Jaynes–Cummings–Hubbard model on the rock-salt lattice at filling 2

Each site of the infinite rock-salt lattice (simple cubic, with A and B sites alternating) holds any number of photons a, and one two-level atom with lowering operator σ, so that n = a†a + σ†σ counts excitations. An A site (1/2 of all) has 6 neighbours, and a B site has 6 neighbours.
H = −Σ_⟨ij⟩ K_ij + Σ u_i, with K_ij = a_i†a_j + h.c. and u = −100σ†σ − 200(a†σ + σ†a), to which B sites add 20n.
Bound e, the lowest energy per site at mean density ⟨n⟩ = 2.

Bounds and percentage ranges are rounded outwards (lower ends down, upper ends up), and the tail's coefficients down. Gaps and other percentages come from the printed numbers.

Anderson's bound writes H as a sum of overlapping cluster Hamiltonians h, each at least its lowest level. A chemical potential handles the density: replacing u by v = u + 64n shifts e by 128. Each h conserves N = Σ n, so small N can be diagonalized (levels at or near the minimum are rounded down, to certified floors). For the tail of large N, h is bounded by a sum of one-site floors, since ±K_ij ≤ n_i + n_j, and a tangent to the lower polariton, −50 − √(2500 + 40000n), gives u ≥ −866761/3324 − (40000/831)n before the shift on B.
A bond, from A to B, has h = −K₁₂ + (1/6)v₁ + (1/6)v₂. For N = 0…7 the lowest levels are 0, −32.072, −60.754, −64.076, −65.232, −65.224, −64.204, −62.413, and none is below −60.014 from there to N = 13. For whole n the floor is 1.6442n − 43.46 ≥ 1.6n − 43.46 on A and 4.9775n − 43.46 ≥ 1.6n − 43.46 on B, so h ≥ 1.6N − 86.92, which is at least −64.52 from N = 14 on. So e ≥ −128 + 3 × (−65.232) ≥ −323.696.

Trial states bound e from above. The best Gutzwiller product of one-site states that was found has probabilities P(0), P(1), … ≈ <0.001, 0.030, 0.508, 0.400, 0.059, 0.003, <0.001, … with |⟨a⟩| = 1.16 and |⟨σ⟩| = 0.36 on A, and <0.001, 0.541, 0.416, 0.042, 0.001, <0.001, … with |⟨a⟩| = 0.78 and |⟨σ⟩| = 0.30 on B. From its unrounded amplitudes, on-site energy −316.5979 and hopping −5.402 give e ≤ −321.999. Products of clusters of 2 sites, holding 1/6 of the bonds, give −322.018. Those of 3 sites, holding 2/9 of the bonds, give −322.024.

In the table, a cluster's bonds first have equal weights within a class, each with its share of its ends. Then each u, n and bond gets its own weight. The chemical potential is optimized for every entry. Sectors up to the listed N are certified one by one, on symmetric states, which hold the lowest level by Perron–Frobenius. Gaps from the reweighted bounds to −322.024 are relative to T = 5.42, the size of the hopping energy in the cluster product.
clusters | sites | N ≤ | states in the largest sector | e ≥ (equal) | e ≥ (reweighted) | gap | seconds
bonds | 2 | 18 | 72 | −323.696 | −323.696 | 31% | 0.1
pairs of adjacent bonds | 3, 3 | 22 | 991 | −322.941 | −322.882 | 16% | 2
4-rings | 4 | 28 | 15471 | −322.816 | −322.816 | 15% | 3

At the optimum the 4-site cluster has N = 8. Thus −322.816 ≤ e ≤ −322.024, and the Gutzwiller bound is too high by 0.46% to 16% of T.

With the hopping scaled by s, using reweighted pairs of adjacent bonds:
s | e ≥ | Gutzwiller e ≤
1/4 | −318.803 | −318.517
1/2 | −320.027 | −319.520
3/4 | −321.404 | −320.700
5/4 | −324.436 | −323.394
3/2 | −326.051 | −324.868
2 | −329.426 | −328.002
As e is concave in s, the true hopping energy at s = 1 is at least (−329.426 + 322.024)/1 = −7.402 and at most (−322.024 + 318.803)/0.75 < −4.294.